Choosing moments to bound the energy of a 13-site piece of the square lattice in the Hubbard model

The sites, with one orbital each, lie on a square grid:

 1   2   3
 4       5   6   7   8
 9  10  11      12  13

The 14 nearest-neighbour bonds are 1–2–3, 5–6–7–8, 9–10–11, 12–13, 1–4, 3–5, 4–9, 5–11, 7–12 and 8–13. The Hamiltonian is H = −t Σ hᵢⱼ + U Σ nᵢ↑nᵢ↓, where hᵢⱼ = Σσ (c†ᵢσ cⱼσ + h.c.) hops along a bond. Here t = 1 and U = 3, so energies are in units of t.

E₀ is the lowest energy of this finite lattice model with 11 electrons. Which of eight families of constraints raise a lower bound on it most cheaply?

Bounds are rounded outwards (lower ones down, upper ones up), and in the table of candidates, shares between 1.5% and 2% are rounded down. Unless stated otherwise, gaps and percentages come from the printed numbers.

The one-electron levels are ±2.255, ±2, ±1.558, ±1.414, ±0.697 and 0 (three times), so 11 free electrons leave an open shell, with one in the three orbitals at 0, at a total of −15.85. With the interaction, the best determinant found gives E₀ ≤ −9.512, and a matrix-product state of bond dimension 200 gives E₀ ≤ −10.562. Their difference, 1.050, serves as the correlation energy.

A ground state chosen with total Sᶻ = ½ makes the matrix ⟨A†B⟩ positive semidefinite for A, B in any list of operators, and has ⟨A†(Σnᵢ − 11)⟩ = ⟨A†(Sᶻ − ½)⟩ = 0, so the least ⟨H⟩ under these conditions is a lower bound. The first list has 1, cᵢσ, nᵢ, nᵢ↑nᵢ↓, cᵢ↑cᵢ↓, the spins Sᵢ and their adjoints. Averaging over the four permutations of the sites that preserve H leaves 574 unknown moments, and the bound is −15.850, which up to rounding is no better than dropping the interaction. No state has the optimal moments found. They make site 6 empty, single and double with probabilities p₀ = 0.000, p₁ = 1.000 and p₂ = 0.000, for which Cauchy–Schwarz limits √(⟨h₅₆⟩² + ⟨h₆₇⟩²) to √(8p₁)(√p₀ + √p₂) = 0.00, yet they have √(1.091² + 1.381²) = 1.76.

At site 5 the equations of motion are
  [c₅↑, H] = −c₃↑ − c₆↑ − c₁₁↑ + 3n₅↓c₅↑,
  [n₅↓c₅↑, H] = 3n₅↓c₅↑ − (n₅↓c₃↑ − S⁻₅c₃↓ + c†₃↓c₅↑c₅↓) − (n₅↓c₆↑ − S⁻₅c₆↓ + c†₆↓c₅↑c₅↓) − (n₅↓c₁₁↑ − S⁻₅c₁₁↓ + c†₁₁↓c₅↑c₅↓).
They suggest some of these eight candidates, each taken together with adjoints, spin-rotated images and i ↔ j:
- Hubbard operators: nᵢ↓cᵢ↑ on the 13 sites
- bond hops: c†ᵢσ cⱼσ′ on the 14 bonds
- spin-dressed electrons: Sᶻᵢcⱼ↑ + S⁻ᵢcⱼ↓ on the 14 bonds
- pair-dressed holes: c†ⱼ↓cᵢ↑cᵢ↓ on the 14 bonds
- spin-3/2 operators: S⁺ᵢcⱼ↓ on the 14 bonds
- spin twists: Sᵢ×Sⱼ on the 14 bonds
- distant spin dressings: Sᶻᵢcₖ↑ + S⁻ᵢcₖ↓ on the 15 pairs i, k two bonds apart
- three-site density matrices: ρ ⪰ 0 on the 17 connected triples

Each round tries every candidate left. The table gives the share of the remaining gap that it closes, and in brackets the moments that it adds. Of those that close at least 2% and a third of the round's largest share, the best per added moment is kept. A row ends when its family is kept, and too large means over 3500 moments. Nothing tried in round 4 reaches 2%, so we stop there. Figures for sets whose bounds aren't printed use unrounded values.

candidate | round 1 | round 2 | round 3 | round 4
Hubbard operators | 71% (250)
bond hops | 58% (1022) | 1% (990) | 1.5% (907) | too large
spin-dressed electrons | 0% (655) | 44% (887)
pair-dressed holes | 36% (596) | 2% (844) | 3% (1355) | too large
spin-3/2 operators | 0% (952) | 1% (1192) | 6% (1521) | too large
spin twists | 0% (163) | 0% (163) | <0.1% (152) | <0.1% (134)
distant spin dressings | 0% (739) | 39% (983) | 29% (1637)
three-site density matrices | 61% (1641) | 36% (1539) | 18% (1304) | too large

round | added | moments | largest block | seconds for the kept set | E₀ ≥ | gap/correlation energy
1 | Hubbard operators | 824 | 26 | 0.3 | −12.120 | 148%
2 | spin-dressed electrons | 1711 | 34 | 3.0 | −11.442 | 84%
3 | distant spin dressings | 3348 | 51 | 14 | −11.186 | 59%

The spin-dressed electrons work together with the Hubbard operators: they raise the bound by under 0.001 in round 1, but by 0.678 in round 2. Once the Hubbard operators are in, the gain from three-site density matrices falls from 3.206 to 0.566. Leaving one family out of the final set multiplies its gap by 8.5 (Hubbard operators), 1.52 (spin-dressed electrons) and 1.41 (distant spin dressings).

Here are some uncertified moments of the optima found, beside the symmetry-averaged trial state's. Spin correlations are left out where the energy needn't fix them yet.

moment | round 1 | round 2 | round 3 | trial state
⟨n₁⟩ | 0.842 | 0.830 | 0.811 | 0.955
⟨n₂⟩ | 0.835 | 0.845 | 0.837 | 0.877
⟨n₃⟩ | 0.853 | 0.834 | 0.816 | 0.941
⟨n₄⟩ | 0.840 | 0.842 | 0.833 | 0.888
⟨n₅⟩ | 0.842 | 0.840 | 0.832 | 0.834
⟨n₁↑n₁↓⟩ | 0.058 | 0.073 | 0.072 | 0.116
⟨n₂↑n₂↓⟩ | 0.063 | 0.080 | 0.081 | 0.098
⟨n₃↑n₃↓⟩ | 0.055 | 0.069 | 0.069 | 0.113
⟨n₄↑n₄↓⟩ | 0.061 | 0.078 | 0.080 | 0.100
⟨n₅↑n₅↓⟩ | 0.080 | 0.093 | 0.095 | 0.106
⟨h₁₂⟩ | 1.085 | 1.096 | 1.071 | 1.032
⟨h₁₄⟩ | 1.105 | 1.112 | 1.112 | 1.086
⟨h₂₃⟩ | 1.148 | 1.154 | 1.163 | 1.162
⟨h₃₅⟩ | 0.955 | 0.958 | 0.939 | 0.934
⟨h₅₆⟩ | 0.980 | 0.983 | 0.995 | 0.960
⟨S₁·S₂⟩ | – | −0.241 | −0.211 | −0.219
⟨S₁·S₄⟩ | – | −0.245 | −0.229 | −0.248
⟨S₂·S₃⟩ | – | −0.269 | −0.260 | −0.273
⟨S₃·S₅⟩ | – | −0.184 | −0.156 | −0.152

The mean occupations per one-electron orbital, each rounded on its own, are:

level | round 1 | round 2 | round 3 | trial state
−2.255 | 1.931 | 1.913 | 1.896 | 1.907
−2.000 | 1.910 | 1.900 | 1.882 | 1.895
−1.558 | 1.839 | 1.872 | 1.865 | 1.875
−1.414 | 1.805 | 1.865 | 1.856 | 1.862
−0.697 | 1.392 | 1.565 | 1.666 | 1.787
0.000 | 0.626 | 0.519 | 0.499 | 0.397
0.697 | 0.172 | 0.129 | 0.098 | 0.142
1.414 | 0.036 | 0.061 | 0.054 | 0.113
1.558 | 0.033 | 0.053 | 0.053 | 0.093
2.000 | 0.001 | 0.044 | 0.068 | 0.073
2.255 | 0.001 | 0.041 | 0.064 | 0.059

With the multipliers checked in interval arithmetic, the families kept give −11.186 ≤ E₀ ≤ −10.562. For other values of U, here is the bracket with the first list and Hubbard operators, and the share of it that one more family closes. Families that would need 1800 moments or more in the original model are left out.

U | −8 | −2 | 1 | 2 | 4 | 8 | 16
E₀ ≤ | −45.980 | −21.484 | −13.698 | −11.946 | −9.810 | −7.468 | −5.850
E₀ ≥ | −48.119 | −22.325 | −14.121 | −12.972 | −11.471 | −9.975 | −8.868
spin-dressed electrons | 10% | 12% | 36% | 42% | 53% | 54% | 55%
pair-dressed holes | 19% | 11% | 4% | 3% | 3% | 2% | 1%
spin twists | 0% | 0% | 0% | 0% | 0% | 0% | 0%